Lowest level of a quantum-well structure with 200 meV barriers

In this cross-section the outer rectangles reach to infinity. The inner columns are 3, 3 and 5 nm wide, and the inner rows, from the top, 4, 3 and 3 nm high.

  1    2    3    4    5
  6   [7]  [8]  [9]  10
 11   12  [13] [14]  15
 16  [17] [18] [19]  20
 21   22   23  [24]  25

Brackets mark the well material, with V = 0 and effective mass m = 0.1. Elsewhere V = 200 meV and m = 0.1. Bound the lowest level E of −∇·c∇ + V in the plane, where c = (38.1/m) meV·nm², and its binding energy below the continuum of the quantum wells. Then bound the probabilities of some well-occupied rectangles.

Bounds, including those on the binding energy and probabilities, are rounded outwards (lower ones down, upper ones up). Gaps, binding energies and the probabilities' ranges come from the printed bounds.

In meV and nm, c = 381.0 throughout. Motion along any one column or row costs at least that line's one-dimensional lowest level ε.

line | well widths | ε ≥
column 1, 6, 11, 16, 21 | no well | 200
column 2, 7, 12, 17, 22 | 4 nm and 3 nm | 74.3
column 3, 8, 13, 18, 23 | 10 nm | 22.8
column 4, 9, 14, 19, 24 | unbounded | 0
column 5, 10, 15, 20, 25 | no well | 200
row 1, 2, 3, 4, 5 | no well | 200
row 6, 7, 8, 9, 10 | 11 nm | 19.7
row 11, 12, 13, 14, 15 | 8 nm | 32
row 16, 17, 18, 19, 20 | 11 nm | 19.7
row 21, 22, 23, 24, 25 | 5 nm | 59.9

The outermost lines put the continuum's edge between 59.9316 and 59.9317. With ε as the potential along the other axis, and c throughout, the adiabatic bound is E ≥ 34.6 by columns and 41.1 by rows. Hard walls around an 8×10 nm rectangle give E ≤ 381.0×41π²/1600 ≤ 96.4, too high to show binding.

Hersch's method gives each shared border its own number p, and adds p∫ψ² over that border to the energy on one side and −p∫ψ² on the other, which changes nothing in total. Each rectangle then separates into intervals with these Robin coefficients at their ends (c∂ψ/∂n + pψ = 0), and E is at least the lowest rectangle's level. The table gives each interval's two coefficients and its ground state, with rounded constants and coordinates measured within the rectangle, and adds up the exact levels, each rounded down.

rectangle | x ends: ground state | y ends: ground state | level ≥
1 | (open, −188.2): exp(0.494x) | (−154.2, open): exp(−0.405y) | 200 − 93.0 − 62.5 = 44.5
2 | (188.2, −63.8): sin(0.140x + 0.28) | (−249.1, open): exp(−0.654y) | 200 + 7.4 − 162.9 = 44.5
3 | (63.8, −4.6): cos(0.207x − 0.68) | (−255.8, open): exp(−0.671y) | 200 + 16.3 − 171.8 = 44.5
4 | (4.6, 170.2): sin(0.230(5−x) + 0.47) | (−258.6, open): exp(−0.679y) | 200 + 20.0 − 175.6 = 44.4
5 | (−170.2, open): exp(−0.447x) | (−173.9, open): exp(−0.456y) | 200 − 76.1 − 79.4 = 44.5
6 | (open, −275.1): exp(0.722x) | (65.5, 154.2): cos(0.337y − 0.47) | 200 − 198.7 + 43.2 = 44.5
7 | (275.1, −101.4): sinh(0.167x + 0.23) | (75.3, 249.1): sin(0.381(4−y) + 0.53) | −10.6 + 55.1 = 44.5
8 | (101.4, −14.3): cos(0.231x − 0.86) | (−19.8, 255.8): sin(0.252(4−y) + 0.36) | 20.4 + 24.2 = 44.6
9 | (14.3, 251.8): sin(0.266(5−x) + 0.38) | (−34.9, 258.6): sin(0.215(4−y) + 0.31) | 26.9 + 17.6 = 44.5
10 | (−251.8, open): exp(−0.661x) | (−38.3, 173.9): sin(0.170(4−y) + 0.36) | 200 − 166.5 + 11.0 = 44.5
11 | (open, −209.2): exp(0.549x) | (−46.2, −65.5): cosh(0.326y − 0.39) | 200 − 114.9 − 40.5 = 44.6
12 | (209.2, −197.6): sinh(0.517x + 1.8) | (−70, −75.3): cosh(0.375y − 0.54) | 200 − 102.0 − 53.5 = 44.5
13 | (197.6, −18.4): sin(0.297x + 0.52) | (14.3, 19.8): cos(0.171y − 0.22) | 33.5 + 11.0 = 44.5
14 | (18.4, 254.5): sin(0.272(5−x) + 0.39) | (16.6, 34.9): cos(0.208y − 0.21) | 28.1 + 16.4 = 44.5
15 | (−254.5, open): exp(−0.668x) | (8.6, 38.3): cos(0.196y − 0.11) | 200 − 170.1 + 14.6 = 44.5
16 | (open, −280.8): exp(0.737x) | (140, 46.2): cos(0.368y − 0.78) | 200 − 207.0 + 51.5 = 44.5
17 | (280.8, −127.3): sinh(0.284x + 0.41) | (233.4, 70): cos(0.445y − 0.94) | −30.9 + 75.3 = 44.4
18 | (127.3, −38.3): sin(0.189x + 0.51) | (164.2, −14.3): sin(0.285y + 0.58) | 13.6 + 30.9 = 44.5
19 | (38.3, 250.8): sin(0.295(5−x) + 0.42) | (63.2, −16.6): cos(0.173y − 0.77) | 33.2 + 11.3 = 44.5
20 | (−250.8, open): exp(−0.658x) | (43.5, −8.6): cos(0.160y − 0.62) | 200 − 165.1 + 9.7 = 44.6
21 | (open, −199): exp(0.522x) | (open, −140): exp(0.367y) | 200 − 104.0 − 51.5 = 44.5
22 | (199, −95.9): sinh(0.181x + 0.36) | (open, −233.4): exp(0.613y) | 200 − 12.5 − 143.0 = 44.5
23 | (95.9, −173.2): cosh(0.471x + 0.60) | (open, −164.2): exp(0.431y) | 200 − 84.7 − 70.8 = 44.5
24 | (173.2, 239.4): sin(0.380(5−x) + 0.54) | (open, −63.2): exp(0.166y) | 55.0 − 10.5 = 44.5
25 | (−239.4, open): exp(−0.628x) | (open, −43.5): exp(0.114y) | 200 − 150.5 − 5.0 = 44.5

Hence E ≥ 44.4, set by rectangles 4 and 17. Subdividing tightens this. Each row below uses the optimal p on its grid for the lower bound, and Rayleigh–Ritz with piecewise biquadratic functions for the upper one. Those end in exponential tails.

parts per inner side | per open side | numbers p | lower | upper | gap/binding | time
1 | 1 | 40 | 44.60 | 46.04 | 9.7% | 9 ms
2 | 2 | 180 | 44.98 | 45.25 | 1.8% | 30 ms
4 | 4 | 760 | 45.103 | 45.166 | 0.43% | 80 ms
8 | 8 | 3120 | 45.141 | 45.157 | 0.11% | 0.4 s
16 | 17 | 13284 | 45.1515 | 45.1552 | 0.025% | 2.2 s

It binds by 14.7764 to 14.7802 meV (the table divides by the first), where the adiabatic bound allows 18.9 and the certificate 15.6.

Add a potential ±v where the ground state has probability P. As a trial state it gives E(±v) ≤ E ± vP, so with E ≤ 45.1552, Hersch's lower bounds on E(+v) and E(−v) confine P.

place | v | E(+v) ≥ | E(−v) ≥ | proved range of P | best trial state
14 | 2 | 45.5638 | 44.7114 | 20.4% to 22.2% | 21.3%
19 | 2 | 45.4723 | 44.8026 | 15.8% to 17.7% | 16.7%
9 | 2 | 45.4112 | 44.8626 | 12.8% to 14.7% | 13.7%
13 | 5 | 45.7107 | 44.5492 | 11.1% to 12.2% | 11.6%
the barrier | 5 | 45.4653 | 44.8080 | 6.2% to 7.0% | 6.6%